A moment hierarchy for spins 3/2 on a gyroelongated square bipyramid

All 10 sites have spin s = 3/2. H = Σ J Sᵢ·Sⱼ over 24 bonds:
J = 1 on the path 1–2–…–8, 1–4, 1–5, 1–6, 1–9, 2–6, 2–7, 2–9, 3–7, 3–8, 3–9, 4–8, 4–9, 5–8, 5–10, 6–10, 7–10, 8–10
It has 1,048,576 states and 16 site symmetries. Enclose its ground-state energy E₀.

Bounds are rounded outwards (lower ones down, upper ones up). Gaps and percentages come from the printed bounds.

Luttinger–Tisza. The matrix J has det(x − J) = (x + 2)³(x − 2)(x² − 4x − 4)(x² − 2)². Its lowest eigenvalue is −2 (3-fold), so J + μ ⪰ 0 for μ = 2. Then H + ½Σ μSᵢ² is a sum of squares, and E₀ ≥ −½Σ μ s(s+1) = −½(10×2×3.75) ≥ −37.500. With s² instead, unentangled states have ⟨H⟩ ≥ −22.500.

Or split H into solvable pieces and their symmetry images, and add up the minima. S(A) sums the spins on the sites A:
  0.25 S(1,2,6)² ≥ 0.25×(1/2)×(3/2) = 0.1875 [8 images]
  0.25 S(1,2,9)² ≥ 0.25×(1/2)×(3/2) = 0.1875 [8 images]
Pairs in several pieces get their full J: 2×0.5 = 1 on 1–2, 1–5, 1–9 (and pairs equivalent by symmetry). Subtract the squares' s(s+1) terms, 12×3.75 = 45. So E₀ ≥ 8×0.1875 + 8×0.1875 − 45 = −42. Luttinger–Tisza's optimum would make 0.25 S(1,2,9)² ≈ 0.00, below its minimum.

From above, couple spins of sizes a and b to c (a ⊗ b → c), step by step. In a coupled state Sᵢ acts as gᵢS(A) (projection theorem), with g = 1 at first. Joining A to B adds the energy K times the product S(A)·S(B), where K = Σ J gᵢgⱼ over the bonds between them:
  Align S(1,3) to 3: g = 1/2.
  Align S(2,4) to 3: g = 1/2.
  Align S(5,7) to 3: g = 1/2.
  Align S(6,8) to 3: g = 1/2.
  S(5,7) with S(6,8), 3 ⊗ 3 → 3: product (12 − 12 − 12)/2 = −6, K = 4×1×(1/2)×(1/2) = 1, energy −6; g scales by 1/2 and 1/2.
  S(5,6,7,8) with S₁₀, 3 ⊗ 3/2 → 3/2: product (3.75 − 12 − 3.75)/2 = −6, K = 4×1×(1/4) = 1, energy −6; g scales by (12 − 6)/3.75 = 8/5 and −3/5.
  S(5,6,7,8,10) with S₉, 3/2 ⊗ 3/2 → 3: product (12 − 3.75 − 3.75)/2 = 2.25, K = 0, energy 0; g scales by 1/2 and 1/2.
  S(1,3) with S(2,4), 3 ⊗ 3 → 3: product (12 − 12 − 12)/2 = −6, K = 4×1×(1/2)×(1/2) = 1, energy −6; g scales by 1/2 and 1/2.
  S(1,2,3,4) with S(5…10), 3 ⊗ 3 → 0: product (0 − 12 − 12)/2 = −12, K = 8×1×(1/5)×(1/4) + 4×1×(1/4)×(1/2) = 0.9, energy −10.8.
So E₀ ≤ −3×6 − 10.8 = −28.8, with S = 0.

Matrix-product states of spin 0 keeping 10, 30, 100 and 137 multiplets (1 s) certify E₀ ≤ −29.405, −29.698, −29.714 and −29.714. From below, minimize ⟨H⟩ over moments that obey ⟨O†O⟩ ≥ 0 for O in a growing span of operators, and two commutator conditions that any ground state meets. Quadratics are Sᵢ·Sⱼ, Sᵢ×Sⱼ and the symmetric traceless tensors SᵢᵃSⱼᵇ (also with i = j). Gaps are relative to the best trial energy, −29.714:
  the identity and the 10 spins, which is Luttinger–Tisza with the best μ (7 moments, <0.1 s): E₀ ≥ −37.500, gap 26%
  + quadratics on the 24 bonds (76 moments, <0.1 s): E₀ ≥ −30.929, gap 4.1%
  + quadratics on 44 pairs within distance 2 (99 moments, 0.1 s): E₀ ≥ −30.414, gap 2.4%
  + quadratics on all 45 pairs (99 moments, 0.1 s): no gain at this precision
  + ⟨[H, Sᵢ·Sⱼ×Sₖ]⟩ = 0 (99 moments, <0.1 s): E₀ ≥ −30.343, gap 2.1%
  + ⟨[O†, [H, O]]⟩ ≥ 0 (99 moments, 0.5 s): E₀ ≥ −30.207, gap 1.7%
  + Sᵢ(Sⱼ·Sₖ) and Sᵢ·Sⱼ×Sₖ on connected sites (868 moments, 2 s): E₀ ≥ −29.906, gap 0.65%
So −2.9906 ≤ E₀/10 ≤ −2.9714. Entanglement gains at least −22.5 + 29.714 = 7.214, and the enclosure's width, 0.192, is 2.7% of that.

The quadratics gain 7.086 in reaching −30.414. That bound falls to −31.479 (15% of the gain lost) without Sᵢ·Sⱼ, falls to −35.628 (74% of the gain lost) without Sᵢ×Sⱼ and falls to −30.424 (under 1% of the gain lost) without the tensors.

Uncertified mean ⟨Sᵢ·Sⱼ⟩ in the last relaxation (trial state in brackets):
  distance 1: −1.55 (−1.45) on 8 pairs like 1–2, −0.80 (−0.82) on 8 pairs like 1–5, −1.40 (−1.45) on 8 pairs like 1–9
  distance 2: 2.01 (2.03) on 4 pairs like 1–3, −0.33 (−0.40) on 8 pairs like 1–7, 0.97 (1.01) on 8 pairs like 1–10
  distance 3: −2.05 (−2.00) on 9–10
The pieces' gap of 41% arises as the trial state's unrounded correlations give 0.25 S(1,2,6)² ≈ 1.3 against 0.1875 and 0.25 S(1,2,9)² ≈ 0.64 against 0.1875.

With ⟨H⟩ at most the trial energy, quadratics and commutators certify that in any ground state ⟨Sᵢ·Sⱼ⟩, averaged over the 8 pairs like 1–5, is in [−1.57, −0.42], out of [−3.75, 2.25]. Likewise S(S+1) ≤ 1.7, so the total spin is 0.